Gap of a valence-bond solid of spins 3/2 and 1

An infinite chain repeats the sites A, B, C, D, E, F, of spins 3/2, 1, 1, 1, 1, 3/2. H = Σhᵢ has P(5/2) on AB, P(2) on BC, P(2) on CD, P(2) on DE, P(5/2) on EF and P(2) + (1/2)P(3) on FA, where P(J) projects two neighbours on total spin J. Bound the bulk gap Δ.

All bounds are rounded outwards (lower ones down, upper ones up). The percentage width comes from the printed bounds, as does the percentage after “at least”, which is rounded down.

The ground state Ω has n = 1, 1, 1, 1, 1, 2 spin-½ singlets on AB, BC, CD, DE, EF, FA, which caps J at 3/2, 1, 1, 1, 3/2, 1, and is unique by the AKLT argument. With x = Sᵢ·Sᵢ₊₁:
AB, EF: J = 1/2, 3/2, 5/2 has x = −5/2, −1, 3/2, so h = (2x + 5)(x + 1)/20
BC, CD, DE: J = 0, 1, 2 has x = −2, −1, 1, so h = (x + 2)(x + 1)/6
FA: J = 0, 1, 2, 3 has x = −15/4, −11/4, −3/4, 9/4, so h = −(4x + 15)(4x + 11)(12x − 31)/3840

Upper bounds. The single mode ΣuᵢSᵢᶻΩ is orthogonal to Ω. Sᵢᶻ raises a bond's total spin J by at most 1, so the bond costs K|uᵢ − uᵢ₊₁|², with K the product of the top J's probability, the mean squared matrix element and the first penalty. Correlations are ⟨SᵢᶻSⱼᶻ⟩ = (Sᵢ+1)(Sⱼ+1)/3 times −n/(n+2) for each bond between.
bond | J: probability | squared element | K | −n/(n+2)
AB | 1/2: 4/9, 3/2: 5/9 | 3/2 → 5/2: 3/10 | 1/6 | −1/3
BC | 0: 1/3, 1: 2/3 | 1 → 2: 5/18 | 5/27 | −1/3
CD | 0: 1/3, 1: 2/3 | 1 → 2: 5/18 | 5/27 | −1/3
DE | 0: 1/3, 1: 2/3 | 1 → 2: 5/18 | 5/27 | −1/3
EF | 1/2: 4/9, 3/2: 5/9 | 3/2 → 5/2: 3/10 | 1/6 | −1/3
FA | 0: 3/8, 1: 5/8 | 1 → 2: 2/3 | 5/12 | −1/2
For uᵢ = (−1)ⁱ a cell has energy 47/9 and squared norm 4633/291, so Δ ≤ 0.329. Optimizing a plane wave that alters Ω's matrix-product tensors on 1, 2, 3, 4 sites (15, 48, 140, 416 parameters, 0.5 s) gives Δ ≤ 0.323, 0.2979, 0.29670, 0.29659 at a phase per cell of 0. On 3 sites, waves with Sᶻ = 0, 1, 2 give 0.29670, 0.29670, 0.551.

On three sites the penalized spins of the two bonds overlap by 6j symbols. The lowest sectors of h₁ + h₂ with several states in which both bonds can be penalized:
sites | total spin | bond spins | overlaps | least nonzero level
ABC | 3/2 | 5/2 × 2 | [[√5/10]] | 20E² − 40E + 19 = 0, E = (10 − √5)/10
ABC | 5/2 | 5/2 × 2 | [[√30/10]] | 10E² − 20E + 7 = 0, E = (10 − √30)/10
BCD | 1 | 2 × 2 | [[1/6]] | 5/6
BCD | 2 | 2 × 2 | [[1/2]] | 1/2
EFA | 1 | 5/2 × 2 | [[√5/10]] | 20E² − 40E + 19 = 0, E = (10 − √5)/10
EFA | 2 | 5/2 × 2,3 | [[√35/10,√2/10]] | 200E³ − 500E² + 328E − 63 = 0, E = 0.3690
EFA | 3 | 5/2 × 2,3 | [[2√5/5,√5/5]] | 10E² − 25E + 11 = 0, E = (25 − √185)/20
DEF has the same least levels as ABC.
CDE has the same least levels as BCD.
FAB has the same least levels as EFA.
Over all sectors, listed or not, the nonzero levels are at least 0.4522 on ABC and DEF; 1/2 on BCD and CDE; 0.3689 on EFA and FAB. As H² ≥ Σ(hᵢ + hᵢ₊₁)² − Σhᵢ², and h² is at most its largest weight times h, H² ≥ γH holds with γ, set by FA, equal to 0.3689 + 0.3689 − 1, which is not positive.

Lower bounds. Let εₘ be the least nonzero level of m consecutive terms with open ends. Terms more than 1 apart commute, so their products are ≥ 0, and ‖h‖ ≤ 1. Squaring the block and adding its translates, as Knabe did, then gives Δ ≥ (mεₘ − 1)/(m − 1). Gosset and Mozgunov's weights j(m + 1 − j) on the terms give (28/27)(ε₆ − 3/28) at m = 6. More flexibly, a semidefinite program makes Σᵢⱼhᵢhⱼ/(m − |i − j|) − γΣhᵢ/m + Y⊗1 − 1⊗Y ≥ 0 on the block, where Y acts on the excited states of m − 1 terms, within each total spin. Over all translates Y cancels and only distant products are missing, so H² ≥ γH and Δ ≥ γ.
m | largest matrix | εₘ ≥ | its total spin and sites | Knabe | Gosset–Mozgunov | unknowns in Y | γ | seconds
2 | 3 | 0.3689 | 2, EFA | none | none | 7 | fails (≈ −0.11) | 0.04
3 | 8 | 0.3324 | 1, EFAB | none | 0.045 | 56 | 0.236 | 0.2
4 | 21 | 0.3204 | 2, DEFAB | 0.0938 | 0.143 | 428 | 0.2932 | 0.3
5 | 56 | 0.3202 | 2, CDEFAB | 0.150 | 0.193 | 3338 | 0.29599 | 8
6 | 181 | 0.3165 | 2, CDEFABC | 0.1798 | 0.217 | – | not run | 0.4

What mattered at m = 4. Each version of that inequality is limited by a worst block state (uncertified), whose products at distance 0, 1, … add up to about the best γ, in units of its energy. With Y = 0 it has 15, 35, 35, 15% of its energy on successive terms (averaged over degenerate states), whereas Y forces equal shares, on average over where the block starts.
version | % of its energy in the leading parts of h | products by distance | γ
Y = 0 | FA(2): 40, AB(5/2): 24, EF(5/2): 24, BC(2): 5, the rest: 7 | 0.989, −0.937, 0.082, 0.001 | 0.134
no products beyond distance 1 | FA(2): 27, AB(5/2): 21, EF(5/2): 21, BC(2): 11, the rest: 20 | 0.995, −0.886 | 0.108
full | FA(2): 27, AB(5/2): 21, EF(5/2): 21, BC(2): 11, the rest: 20 | 0.998, −0.781, 0.074, 0.002 | 0.2932

So 0.29599 ≤ Δ ≤ 0.29659, a width of 0.20% of the upper bound. The bound from the best explicit u above is too high by at least 10%.